A donor in a parabolic dot and a magnetic field

The confinement has ω_x = 0.25, ω_y = 0.25 and ω_z = 0.25, and B = 0.25 lies along z. In effective atomic units and without spin, H = ½(p + A)² + 0.03125x² + 0.03125y² + 0.03125z² − 1/r, with A = (−0.125y, 0.125x, 0). Enclose E, the lowest level with L_z = m = 0 and even parity under z → −z, in the 3D continuum.

Bounds, including intermediate ones, are rounded outwards (lower ones down, upper ones up), and each ε up to which W ≥ 0 is proved is rounded down. Gaps and percentages come from the printed numbers.

In this sector H = H₀ − 1/r with H₀ = ½p² + (5/128)ρ² + 0.03125z², where ρ² = x² + y². Its transverse frequency is 0.2795. Its spectrum in the sector starts at E₀ = 0.2795 + 0.5·0.25 ≈ 0.4045.

Dropping the harmonic terms leaves the Coulomb level n = 1, so E ≥ −1/2. By the diamagnetic inequality, 0.45(p + A)² − 1/r ≥ −0.5/0.9. The rest of H is at least 0.1195, so E ≥ −0.4361. Giving 0.445p² to the attraction puts its level n = 1 at −0.5/0.89. Then H₀ − 0.445p² starts at 0.4045·√0.11 ≥ 0.1341. Together, E ≥ −0.4277. From above, the trial function e^(−λr) with nℓ = 1s has ⟨H⟩ = 0.5λ² − λ + (7/64)/λ², and λ = 1.1 gives E ≤ −0.4046.

To prove E ≥ ε, show that H − ε has no negative eigenvalue. For a share t of the kinetic energy, write H − ε = [t(p² + λ²)/2 − 1/r] + W. The bracket is diagonal in the Sturmians, which are Coulomb functions with the common exponent λ and ⟨1/r⟩ = 1. Its entries are tλn − 1, with n = radial nodes + ℓ + 1, so only the first few are negative. If W ≥ 0, then W ≥ WP(PWP)⁻¹PW for any projector P (Aronszajn), and with P on a few Sturmians that leaves a finite matrix. For one function φ, with w = ⟨s, Wφ⟩ on each Sturmian s, the determinant changes sign, so that one negative eigenvalue is lifted, if ⟨φ, Wφ⟩ + Σw²/(tλn − 1) < 0. Sturmians left out of a table have w = 0.

Take t = 0.7342, λ = 1.3 and ε = −0.4121. Then H₀ − 0.3671p² starts at 0.40451·√0.2658 ≥ 0.20854. That is at least ε + tλ²/2 = 0.208299, so W ≥ 0. For the single Sturmian φ with nℓ = 1s,
  Wφ = [0.34554/r − 0.4329 + (5/128)ρ² + 0.03125z²]φ.
The table has each operator's element between s and φ at λ = 1. By scaling, w is their sum with the weights −0.4329/1.3 = −0.333, 0.0390625/1.3³ ≈ 0.017780 and 0.03125/1.3³ ≈ 0.014224, plus 0.34554 for s = φ.
s (nℓ) | overlap | ρ² | z² | w | tλn − 1 | w²/(tλn − 1)
1s | 1 | 2 | 1 | 0.062324 | −0.04554 | −0.085294
2s | −√2/2 | −3√2 | −3√2/2 | 0.12986 | 0.90892 | 0.018553
3s | 0 | 2√3 | √3 | 0.086228 | 1.86338 | 0.0039902
3d | 0 | −√6 | √6 | −0.0087104 | 1.86338 | 4.07e-5
4s | 0 | −1 | −1/2 | −0.024892 | 2.81784 | 2.20e-4
4d | 0 | 1 | −1 | 0.0035560 | 2.81784 | 4.49e-6
The last column and ⟨φ, Wφ⟩ = 0.062324 add up to −1.6e-4 < 0. That lifts the bracket's only negative entry, so E ≥ −0.4121.

Now P takes all Sturmians with n ≤ N. The upper bound is Rayleigh–Ritz's in the same shells, with its own λ, and both are checked in interval arithmetic.
N | functions | λ | t | lower | upper | gap/binding | seconds, given λ
1 | 1 | 1.3 | 0.7342 | −0.41200 | −0.4046 | 0.0091 | 0.01
2 | 2 | 1.6 | 0.5368 | −0.41193 | −0.41085 | 0.0013 | 0.01
3 | 4 | 1.4 | 0.6605 | −0.411725 | −0.41155 | 2.1e-4 | 0.01
5 | 9 | 1.4 | 0.6605 | −0.4117139 | −0.411699 | 1.8e-5 | 0.01
7 | 16 | 2 | 0.3667 | −0.41171250 | −0.41171171 | 9.7e-7 | 0.02
With E₀ ≈ 0.404508497, the binding energy obeys 0.81622020 ≤ E₀ − E ≤ 0.81622100, and relative gaps use its lower end. The earlier lower bounds fall short of the best upper one by 11% (free atom), 3.0% (diamagnetic inequality), 2.0% (shared kinetic energy) and 0.048% (one-function projection). For a host like InAs (mass 0.023, permittivity 15) the energy unit is 2.78 meV, so this level lies about 2.27 meV below E₀ at 0.138 T.

Perturbation theory from −1/2 adds 7/64 at first order, and −0.04287 (ℓ = 0) and −2.035e-4 (ℓ = 2) at second order. Its total, −0.4337, is below the best lower bound by 2.7% of the binding energy.

At N = 5 and λ = 1.4, a small t leaves more Sturmians with tλn < 1, and a large t makes W ≥ 0 fail sooner:
t | 1/(tλ) | W ≥ 0 is proved up to ε = | lower
0.07 | 10.2 | 0.3214 | none found
0.2 | 3.57 | 0.1658 | −0.41186
0.4 | 1.79 | −0.0787 | −0.411744
0.6605 | 1.08 | −0.4116 | −0.4117139
0.83 | 0.861 | −0.6467 | −0.647

The best Ritz function's moments (uncertified), with the first trial's in brackets, are ⟨1/r⟩ ≈ 1.13 (1.10), ⟨ρ²⟩ ≈ 1.38 (1.65) and ⟨z²⟩ ≈ 0.708 (0.826). The weights of ℓ = 0, 2 and 4 are 0.999953, 4.6e-5 and 6.7e-9.

Other levels, bounded the same way:
sector | level | lower | upper | level − E ≥ | ≤
m = 0, odd in z | 1 | 0.22785 | 0.22786 | 0.63956 | 0.63958
m = −1, even in z | 1 | 0.12383 | 0.12384 | 0.53554 | 0.53556
m = −1, odd in z | 1 | 0.48173 | 0.48174 | 0.89344 | 0.89346

The sector's lowest level of H + gρ² is concave in g, and its slope is the mean ⟨ρ²⟩. So the chords between lower bounds at ±g and E ≤ −0.41171171 enclose that mean.
g | lower at g | lower at −g | mean ≥ | ≤
0.01 | −0.39822738 | −0.42586745 | 1.348 | 1.416
0.001 | −0.41033589 | −0.41309578 | 1.3758 | 1.3841
0.0001 | −0.41157450 | −0.41185066 | 1.372 | 1.390
The magnetic moment is −dE/dB = −0.0625⟨ρ²⟩, so it lies between −0.08651 and −0.08598.